Which of P, Q, G, T1 and T2 are needed: three N–H σ bonds of ammonia oxide with its N–H3, N–H4 and N–H5 bonds stretched to 1.20 Å

Ammonia oxide (H₃NO, SMILES [NH3+][O-]), with its N–H3, N–H4 and N–H5 bonds stretched from 1.04 to 1.20 Å. We keep 6 electrons in 6 atom-centred combinations of RHF/6-31G* orbitals, and freeze the other 12. They are 1 = sp(N→H3), 2 = s(H3), 3 = sp(N→H4), 4 = s(H4), 5 = sp(N→H5), 6 = s(H5).

H = Σ h_pq E_pq + ½ Σ (pq|rs)(E_pq E_rs − δ_qr E_ps), where E_pq = a_p†a_q + b_p†b_q, and a and b annihilate up and down electrons. Our bounds are for this finite model, defined by these rounded integrals, with h_pq = h_qp, (pq|rs) = (qp|rs) = (rs|pq) and all others zero. Repulsion integrals under 6 were replaced by their mean field. All energies are in millihartree.
h11 = −3438, h22 = −2244, h33 = −3438, h44 = −2244, h55 = −3438, h66 = −2244, h12 = −297, h13 = −140, h14 = −63, h15 = −140, h16 = −63, h23 = −63, h24 = −42, h25 = −63, h26 = −42, h34 = −297, h35 = −140, h36 = −63, h45 = −63, h46 = −42, h56 = −297
(11|11) = 903, (11|22) = 473, (11|33) = 719, (11|44) = 363, (11|55) = 719, (11|66) = 363, (22|22) = 751, (22|33) = 363, (22|44) = 250, (22|55) = 363, (22|66) = 250, (33|33) = 902, (33|44) = 473, (33|55) = 719, (33|66) = 363, (44|44) = 751, (44|55) = 363, (44|66) = 250, (55|55) = 903, (55|66) = 473, (66|66) = 751
(12|12) = 14, (13|13) = 67, (15|15) = 67, (34|34) = 14, (35|35) = 67, (56|56) = 14
(11|13) = 30, (11|14) = 17, (11|15) = 30, (11|16) = 17, (11|34) = −22, (11|35) = −25, (11|36) = 13, (11|45) = 13, (11|56) = −22, (22|12) = 26, (22|13) = 18, (22|14) = 11, (22|15) = 18, (22|16) = 11, (22|23) = −13, (22|25) = −13, (22|35) = −17, (33|12) = −22, (33|13) = 30, (33|15) = −25, (33|16) = 13, (33|23) = 17, (33|25) = 13, (33|35) = 30, (33|36) = 17, (33|56) = −22, (44|13) = 18, (44|14) = −13, (44|15) = −17, (44|23) = 11, (44|34) = 26, (44|35) = 18, (44|36) = 11, (44|45) = −13, (55|12) = −22, (55|13) = −25, (55|14) = 13, (55|15) = 30, (55|23) = 13, (55|25) = 17, (55|34) = −22, (55|35) = 30, (55|45) = 17, (66|13) = −17, (66|15) = 18, (66|16) = −13, (66|25) = 11, (66|35) = 18, (66|36) = −13, (66|45) = 11, (66|56) = 26
(13|15) = −6, (13|35) = −6, (15|35) = −6

We want the energy E of the lowest singlet to within 1. In which order should the standard conditions be added, and which make others redundant? The variational 2-RDM (two-electron reduced density matrix) lower bound, or bootstrap, is a semidefinite program. Its unknowns are the one- and two-body moments (expectation values), and it minimizes ⟨H⟩ under conditions that the true state meets. The moments that it finds, the minimizer, need not be those of any state. They can be taken real, and averaged over spin rotations. They obey the sum rules ⟨N⟩ = 6, ⟨E_pq N⟩ = 6⟨E_pq⟩ and ⟨S²⟩ = 0, with ⟨b_p†a_q S₊⟩ = 0 since S₊ = Σ a_p†b_p annihilates a singlet. The usual conditions are ⟨O†O⟩ ≥ 0 for every O that removes two electrons (the P condition), adds two (Q) or moves one (G), and each splits into a singlet and a triplet block by the spin of O. We start with Q alone. We leave aside doublet T2, which is by far the largest block. At each step we try several further conditions, and keep the cheapest that meets the target, or else the cheapest that gains at least half as much as the best.

For orbital 1, say, α1 = a1†a1, β1 = b1†b1, α1′ = 1 − α1, n1 = E11, m1 = 2 − n1, q1 = n1 − 1, S1 is its spin, and s1 projects on single occupation. A configuration lists the number of electrons in each orbital. The upper bound comes from a trial state, here the lowest singlet eigenvector, at −12257.560. Its main configurations, with their weights rounded down, are 111111 19.1%, 112011 11.5%, 111120 11.4%, 201111 11.4%, 112020 5.4%, 202011 5.4%. Numbers are computed in floating point unless they are called proved. Proved bounds are rounded outwards. Unproved energies and gains can be off by 1 in their last digit, as we round them so that they add up. Working uses the printed numbers, an expectation value given without working uses the unrounded moments, and a 0 may be a small number rounded.

Step 1. Q alone gives −13138.440, which leaves a gap of 880.880. We show a few of the moments, rounded, in units of 10⁻³. We mostly pick ones that differ a lot from the trial state's, or that a test below depends on.
moment | meaning | trial state | minimizer
q2q3 | excess electrons in s(H3) times excess electrons in sp(N→H4) | −21 | 502
q2q5 | excess electrons in s(H3) times excess electrons in sp(N→H5) | −20 | 556
S1·S2 | spin correlation of sp(N→H3) and s(H3) | −432 | −55
S3·S4 | spin correlation of sp(N→H4) and s(H4) | −432 | −53
E51 | an electron from sp(N→H3) to sp(N→H5) | 44 | −87
E42q5 | an electron from s(H3) to s(H4), times excess electrons in sp(N→H5) | −13 | 539
E53q2 | an electron from sp(N→H4) to sp(N→H5), times excess electrons in s(H3) | −14 | 977
Against the trial state, the minimizer changes the terms of H that move no electrons by −912.30. Among the others, it saves most on moving an electron from sp(N→H3) to sp(N→H5) (−47.39), then an electron from sp(N→H3) to sp(N→H4) (−45.74), then an electron from sp(N→H4) to sp(N→H5) (−45.74).

To find the numbered tests, we scan thousands of simple inequalities at the minimizer, and pick a few that it breaks, favouring short ones with a large estimated gain.

(1) An odd number of electrons in s(H3) and sp(N→H5) leaves a net spin. With Y = q2 − 2 q3 − q5 + 1 and T = S2 + S5, Y + 2Tz is odd, so its square is at least 1, and averaging over rotations gives 3Y² + 4T² ≥ 3.
⟨Y²⟩ = ⟨7 + 2 q2 − 4 q3 − 2 q5 − s2 − 4 s3 − s5 − 4 q2q3 − 2 q2q5 + 4 q3q5⟩ = 7000 + 2(−277) − 4(275) − 2(260) − 1233 − 4(717) − 731 − 4(502) − 2(556) + 4(−211) = −3970
⟨T²⟩ = ⟨¾ s2 + ¾ s5 + 2 S2·S5⟩ = ¾(1233) + ¾(731) + 2(−223) = 1027
⟨3Y² + 4T² − 3⟩ = 3(−3970) + 4(1027) − 3000 = −10802, which is impossible. The trial state gives 6119.

(2) This tests the amplitude for moving an electron from sp(N→H4) to sp(N→H5) with the G operators u = b3†a2, v = b5†a2 and w = b5†a4.
⟨u†u⟩ = ⟨α2β3′⟩ = ⟨¼ + ¼ q2 − ¼ q3 − ¼ q2q3 + ⅓ S2·S3⟩ = 250 + ¼(−277) − ¼(275) − ¼(502) + ⅓(−215) ≈ −85, which is already impossible
⟨v†v⟩ = ⟨α2β5′⟩ = ⟨¼ + ¼ q2 − ¼ q5 − ¼ q2q5 + ⅓ S2·S5⟩ = 250 + ¼(−277) − ¼(260) − ¼(556) + ⅓(−223) ≈ −98, which is already impossible
⟨w†w⟩ = ⟨α4β5′⟩ = ⟨¼ + ¼ q4 − ¼ q5 − ¼ q4q5 + ⅓ S4·S5⟩ = 250 + ¼(−241) − ¼(260) − ¼(511) + ⅓(−213) = −74, which is already impossible
⟨u†v⟩ = ⟨−b5†b3α2⟩ = ⟨−⅓ E53 − ⅓ E53q2 − ⅙ E23E52⟩ = −⅓(−105) − ⅓(977) − ⅙(230) = −329
⟨u†w⟩ = ⟨−a2†b5†b3a4⟩ = ⟨−⅙ E23E54 − ⅓ E53E24⟩ = −⅙(−235) − ⅓(−205) = 107.5
⟨v†w⟩ = ⟨a4†a2 − a4†a2β5⟩ = ⟨⅙ E42 − ⅓ E42q5 − ⅙ E52E45⟩ = ⅙(−228) − ⅓(539) − ⅙(664) ≈ −328
For O = u + v + w, ⟨O†O⟩ = −85 + (−98) + (−74) + 2(−329) + 2(107.5) + 2(−328) = −1356, which is impossible. The trial state gives 390.

Erdahl's T1 condition is ⟨O†O + OO†⟩ ≥ 0 for any sum O of products of three annihilators. The three-body terms cancel. T2 is like T1, but for products of a creator followed by two annihilators. Doublet or quartet limits O to that spin.
A condition's cost is its number of Lagrange multipliers: one for an equation or inequality, and r(r + 1)/2 for each spin block with r rows, which makes 2034 for P, Q and G. Its least eigenvalue is that of its matrix at the current minimizer, in the moments' units, with a row for each distinct product of operators. Its gain is the rise in the bound when we add it and solve again.
condition | cost | least eigenvalue | gain
singlet P | 231 | −1176 | 627.691
triplet P | 120 | −321 | 21.724
singlet G | 666 | −3017 | 858.912
triplet G | 666 | −1923 | 652.773
doublet T1 | 2485 | −1218 | 832.742
quartet T1 | 210 | −351 | 69.225
quartet T2 | 4095 | −1928 | 833.280
We keep singlet P, and the gap falls to 253.189.

Step 2.
moment | meaning | trial state | minimizer
q1q4 | excess electrons in sp(N→H3) times excess electrons in s(H4) | −21 | 446
q1q5 | excess electrons in sp(N→H3) times excess electrons in sp(N→H5) | 18 | −446
q2q4 | excess electrons in s(H3) times excess electrons in s(H4) | 20 | −446
q3q5 | excess electrons in sp(N→H4) times excess electrons in sp(N→H5) | 19 | −446
E51 | an electron from sp(N→H3) to sp(N→H5) | 44 | 24

(3) This tests the amplitude for moving an electron from sp(N→H4) to s(H4) with the T2 operators u = b4†a1a5, v = b3†a1a5 and w = b3†a2a6, writing (u,v) for ⟨u†v + vu†⟩.
(u,u) = ⟨α1β4′α5 + α1′β4α5′⟩ = ⟨¼ − ¼ q1q4 + ¼ q1q5 − ¼ q4q5 + ⅓ S1·S4 + ⅓ S1·S5 + ⅓ S4·S5⟩ = 250 − ¼(446) + ¼(−446) − ¼(446) + ⅓(−24) + ⅓(7) + ⅓(−24) ≈ −98, which is already impossible
(v,v) = ⟨α1β3′α5 + α1′β3α5′⟩ = ⟨¼ − ¼ q1q3 + ¼ q1q5 − ¼ q3q5 + ⅓ S1·S3 + ⅓ S1·S5 + ⅓ S3·S5⟩ = 250 − ¼(−446) + ¼(−446) − ¼(−446) + ⅓(7) + ⅓(7) + ⅓(7) = 368.5
(w,w) = ⟨α2β3′α6 + α2′β3α6′⟩ = ⟨¼ − ¼ q2q3 + ¼ q2q6 − ¼ q3q6 + ⅓ S2·S3 + ⅓ S2·S6 + ⅓ S3·S6⟩ = 250 − ¼(446) + ¼(−446) − ¼(446) + ⅓(−24) + ⅓(7) + ⅓(−24) ≈ −98, which is already impossible
(u,v) = ⟨b4†b3 − b4†b3α1 − b4†b3α5⟩ = ⟨−⅙ E43 − ⅓ E43q1 − ⅓ E43q5 − ⅙ E13E41 − ⅙ E53E45⟩ = −⅙(825) − ⅓(311) − ⅓(311) − ⅙(−557) − ⅙(−557) ≈ −159
(u,w) = 0
(v,w) = ⟨a2†a6†a5a1⟩ = ⟨⅙ E21E65 − ⅙ E61E25⟩ = ⅙(401) − ⅙(−213) ≈ 102
For O = 2u + v − w, (O,O) = 4(−98) + 368.5 + (−98) + 4(−159) − 4(0) − 2(102) = −961.5, which is impossible. The trial state gives 693.

(4) This tests the amplitude for moving an electron from sp(N→H3) to s(H3) with the T1 operators u = b1a3a5, v = b2a3a5 and w = b2a3a6.
(u,u) = ⟨β1α3α5 + β1′α3′α5′⟩ = ⟨¼ + ¼ q1q3 + ¼ q1q5 + ¼ q3q5 − ⅓ S1·S3 − ⅓ S1·S5 + ⅓ S3·S5⟩ = 250 + ¼(−446) + ¼(−446) + ¼(−446) − ⅓(7) − ⅓(7) + ⅓(7) ≈ −87, which is already impossible
(v,v) = ⟨β2α3α5 + β2′α3′α5′⟩ = ⟨¼ + ¼ q2q3 + ¼ q2q5 + ¼ q3q5 − ⅓ S2·S3 − ⅓ S2·S5 + ⅓ S3·S5⟩ = 250 + ¼(446) + ¼(446) + ¼(−446) − ⅓(−24) − ⅓(−24) + ⅓(7) ≈ 380
(w,w) = ⟨β2α3α6 + β2′α3′α6′⟩ = ⟨¼ + ¼ q2q3 + ¼ q2q6 + ¼ q3q6 − ⅓ S2·S3 − ⅓ S2·S6 + ⅓ S3·S6⟩ = 250 + ¼(446) + ¼(−446) + ¼(446) − ⅓(−24) − ⅓(7) + ⅓(−24) ≈ 359
(u,v) = ⟨−b2†b1 + b2†b1α3 + b2†b1α5⟩ = ⟨⅙ E21 + ⅓ E21q3 + ⅓ E21q5 + ⅙ E31E23 + ⅙ E51E25⟩ = ⅙(825) + ⅓(311) + ⅓(311) + ⅙(−558) + ⅙(−558) ≈ 159
(u,w) = ⟨a6†b2†b1a5⟩ = ⟨⅓ E21E65 + ⅙ E61E25⟩ = ⅓(401) + ⅙(−213) ≈ 98
(v,w) = ⟨−a6†a5 + a6†a5β2 + a6†a5α3⟩ = ⟨⅓ E65q2 + ⅙ E65q3 + ⅙ E25E62 − ⅙ E35E63⟩ = ⅓(−311) + ⅙(311) + ⅙(−268) − ⅙(−558) = −3.5
For O = 3u − v − w, (O,O) = 9(−87) + 380 + 359 − 6(159) − 6(98) + 2(−3.5) = −1593, which is impossible. The trial state gives 940.

condition | cost | least eigenvalue | gain
triplet P | 120 | −130 | 25.055
singlet G | 666 | −881 | 236.318
triplet G | 666 | −86 | 27.195
doublet T1 | 2485 | −284 | 205.602
quartet T1 | 210 | −211 | 107.707
quartet T2 | 4095 | −300 | 207.271
The last addition has cut the gain of triplet G from 652.773 to 27.195. We keep singlet G, and the gap falls to 16.871.

Step 3.
moment | meaning | trial state | minimizer
S1·S3 | spin correlation of sp(N→H3) and sp(N→H4) | 13 | 53
S1·S5 | spin correlation of sp(N→H3) and sp(N→H5) | 13 | 53
S3·S4 | spin correlation of sp(N→H4) and s(H4) | −432 | −451
E43² | a pair from sp(N→H4) to s(H4) | 343 | 323
E42E13 | electrons from s(H3) to s(H4) and from sp(N→H4) to sp(N→H3) | −452 | −381

(5) This tests the amplitude for moving an electron from sp(N→H4) to s(H4) with the G operators u = b3†a4, v = b3†a3 and w = b1†a2.
⟨u†u⟩ = ⟨β3′α4⟩ = ⟨¼ − ¼ q3 + ¼ q4 − ¼ q3q4 + ⅓ S3·S4⟩ = 250 − ¼(221) + ¼(−221) − ¼(−396) + ⅓(−451) ≈ 88
⟨v†v⟩ = ⟨α3β3′⟩ = ⟨½ s3⟩ = ½(599) = 299.5
⟨w†w⟩ = ⟨β1′α2⟩ = ⟨¼ − ¼ q1 + ¼ q2 − ¼ q1q2 + ⅓ S1·S2⟩ = 250 − ¼(220) + ¼(−220) − ¼(−395) + ⅓(−451) ≈ 88
⟨u†v⟩ = ⟨a4†a3 − a4†a3β3⟩ = ⟨½ E43m3⟩ = ½(326) = 163
⟨u†w⟩ = ⟨−a4†b1†b3a2⟩ = ⟨−⅙ E12E43 − ⅓ E42E13⟩ = −⅙(969) − ⅓(−381) = −34.5
⟨v†w⟩ = ⟨−a2†b3†b1a3⟩ = ⟨−⅙ E21 − ⅙ E21q3 − ⅓ E31E23⟩ = −⅙(931) − ⅙(223) − ⅓(−552) ≈ −8.3
For O = 4u − 2v + w, ⟨O†O⟩ = 16(88) + 4(299.5) + 88 − 16(163) + 8(−34.5) − 4(−8.3) ≈ −157, which is impossible. The trial state gives 120.

(6) This tests the amplitude for moving two electrons from s(H3) and sp(N→H4) to sp(N→H3) and s(H4) with the T2 operators u = b2†a1a4, v = b1†a1a3 and w = b4†a3a4.
(u,u) = ⟨α1β2′α4 + α1′β2α4′⟩ = ⟨¼ − ¼ q1q2 + ¼ q1q4 − ¼ q2q4 + ⅓ S1·S2 + ⅓ S1·S4 + ⅓ S2·S4⟩ = 250 − ¼(−395) + ¼(−26) − ¼(25) + ⅓(−451) + ⅓(−52) + ⅓(51) ≈ 185
(v,v) = ⟨α1β1′α3 + α1′β1α3′⟩ = ⟨½ s1 + ⅔ S1·S3⟩ = ½(599) + ⅔(53) ≈ 335
(w,w) = ⟨α3α4β4′ + α3′α4′β4⟩ = ⟨½ s4 + ⅔ S3·S4⟩ = ½(603) + ⅔(−451) ≈ 0.8
(u,v) = ⟨−a4†b1†b2a3⟩ = ⟨−⅓ E12E43 − ⅙ E42E13⟩ = −⅓(969) − ⅙(−381) = −259.5
(u,w) = ⟨−a1†b4†b2a3⟩ = ⟨−⅙ E12E43 − ⅓ E42E13⟩ = −⅙(969) − ⅓(−381) = −34.5
(v,w) = ⟨a1†b4†b1a4⟩ = ⟨−⅔ S1·S4⟩ = −⅔(−52) ≈ 35
For O = 4u + 3v + 3w, (O,O) = 16(185) + 9(335) + 9(0.8) + 24(−259.5) + 24(−34.5) + 18(35) ≈ −444, which is impossible. The trial state gives 233.

condition | cost | least eigenvalue | gain
triplet P | 120 | −0.31 | 0.158
triplet G | 666 | −51 | 11.974
doublet T1 | 2485 | −21 | 14.150
quartet T1 | 210 | −1.4 | 0.457
quartet T2 | 4095 | −44 | 14.801
We keep triplet G, and the gap falls to 4.897.

Step 4. The unit is now 10⁻⁵.
moment | meaning | trial state | minimizer
s6 | s(H5) singly occupied | 58173 | 58766
S1·S3 | spin correlation of sp(N→H3) and sp(N→H4) | 1308 | 1795
S1·S5 | spin correlation of sp(N→H3) and sp(N→H5) | 1309 | 1798
S5·S6 | spin correlation of sp(N→H5) and s(H5) | −43220 | −43729
E31 | an electron from sp(N→H3) to sp(N→H4) | 4413 | 4591
Against the trial state, the minimizer changes the terms of H that move no electrons by −7.58. Among the others, it saves most on moving an electron from sp(N→H3) to sp(N→H4) (−0.62), then an electron from sp(N→H4) to sp(N→H5) (−0.62), then an electron from sp(N→H3) to sp(N→H5) (−0.62).

(7) This tests the spins and occupations of sp(N→H3), sp(N→H5) and s(H5) with the T2 operators u = b5†a5a6, v = b1†a1a6 and w = b3†a3a6.
(u,u) = ⟨α5β5′α6 + α5′β5α6′⟩ = ⟨½ s5 + ⅔ S5·S6⟩ = ½(58379) + ⅔(−43729) ≈ 37
(v,v) = ⟨α1β1′α6 + α1′β1α6′⟩ = ⟨½ s1 + ⅔ S1·S6⟩ = ½(58379) + ⅔(−1826) ≈ 27972
(w,w) = ⟨α3β3′α6 + α3′β3α6′⟩ = ⟨½ s3 + ⅔ S3·S6⟩ = ½(58339) + ⅔(−1823) ≈ 27954
(u,v) = ⟨−a1†b5†b1a5⟩ = ⟨⅔ S1·S5⟩ = ⅔(1798) ≈ 1199
(u,w) = ⟨−a3†b5†b3a5⟩ = ⟨⅔ S3·S5⟩ = ⅔(1795) ≈ 1197
(v,w) = ⟨−a1†b3†b1a3⟩ = ⟨⅔ S1·S3⟩ = ⅔(1795) ≈ 1197
For O = 20u − v − w, (O,O) = 400(37) + 27972 + 27954 − 40(1199) − 40(1197) + 2(1197) = −22720, which is impossible. The trial state gives 55182.

(8) This tests the amplitude for moving two electrons from sp(N→H3) and s(H3) to sp(N→H5) and s(H5) with the T1 operators u = a5a6b6, v = a1a2b6 and w = a3a4b6.
(u,u) = ⟨α5α6β6 + α5′α6′β6′⟩ = ⟨½ − ½ s6 + ½ q5q6⟩ = 44
(v,v) = ⟨α1α2β6 + α1′α2′β6′⟩ = ⟨¼ + ¼ q1q2 + ¼ q1q6 + ¼ q2q6 + ⅓ S1·S2 − ⅓ S1·S6 − ⅓ S2·S6⟩ = 184
(w,w) = ⟨α3α4β6 + α3′α4′β6′⟩ = ⟨¼ + ¼ q3q4 + ¼ q3q6 + ¼ q4q6 + ⅓ S3·S4 − ⅓ S3·S6 − ⅓ S4·S6⟩ = 184
(u,v) = ⟨a5†a6†a2a1⟩ = ⟨⅙ E51E62 − ⅙ E61E52⟩ = −67
(u,w) = ⟨a5†a6†a4a3⟩ = ⟨⅙ E53E64 − ⅙ E63E54⟩ = −67
(v,w) = ⟨a3†a4†a2a1⟩ = ⟨⅙ E31E42 − ⅙ E41E32⟩ = −67
For O = 2u + v + w, (O,O) = 4(44) + 184 + 184 + 4(−67) + 4(−67) + 2(−67) = −126, which is impossible. The trial state gives 143.

condition | cost | least eigenvalue | gain
triplet P | 120 | −9.8 | 0.014
doublet T1 | 2485 | −437 | 3.538
quartet T1 | 210 | −93 | 0.397
quartet T2 | 4095 | −357 | 3.491
We keep doublet T1, and the gap falls to 1.359.

Step 5. The unit is now 10⁻⁴.
moment | meaning | trial state | minimizer
S1·S3 | spin correlation of sp(N→H3) and sp(N→H4) | 131 | 140
S1·S5 | spin correlation of sp(N→H3) and sp(N→H5) | 131 | 140
S3·S5 | spin correlation of sp(N→H4) and sp(N→H5) | 131 | 140
E31 | an electron from sp(N→H3) to sp(N→H4) | 441 | 446
E53 | an electron from sp(N→H4) to sp(N→H5) | 441 | 446

condition | cost | least eigenvalue | gain
triplet P | 120 | 2.3 | 0.000
quartet T1 | 210 | 0.59 | 0.000
quartet T2 | 4095 | −7.2 | 0.406
We keep quartet T2, and the gap falls to 0.953.

That meets the target. Have later blocks made earlier ones redundant? We try without each, as long as one of P, Q and G stays whole to keep the moments bounded.
without | cost saved | gap
singlet Q | 231 | 1.114
triplet Q | 120 | 0.953
singlet P | 231 | 0.986
singlet G | 666 | 45.795
triplet G | 666 | 1.536
doublet T1 | 2485 | 1.406
quartet T2 | 4095 | 1.359
We drop singlet P, the most costly that the target can spare.

without | cost saved | gap
singlet Q | 231 | 1.377
triplet Q | 120 | 0.986
singlet G | 666 | 45.795
triplet G | 666 | 1.903
doublet T1 | 2485 | 1.444
quartet T2 | 4095 | 1.393
We drop triplet Q.

without | cost saved | gap
singlet Q | 231 | 1.377
doublet T1 | 2485 | 1.444
quartet T2 | 4095 | 1.400
The target needs each of these.

T2′ extends T2 by letting each of its two squares add its own single annihilators, on any of the same orbitals, to O.
We are left with singlet Q, singlet G, triplet G, doublet T1 and quartet T2, which cost 8143 and leave 0.986. For comparison, P, Q and G leave 4.883, and all nine blocks leave 0.953. Adding all of T2′ to those, at a cost of 30201, would leave 0.154.

For the conditions that we kept, the Lagrange multipliers write H as a constant plus terms with nonnegative expectation values (a sum-of-squares certificate, too long to print). Rounding them and the trial state, checking in exact arithmetic and rounding the result outwards proves −12258.547 ≤ E ≤ −12257.560.
Evaluating the certificate in the trial state shows where the remaining gap is, rounded so as to add up: 0.057 in singlet Q, 0.503 in singlet G, 0.054 in triplet G, 0.075 in doublet T1 and 0.297 in quartet T2.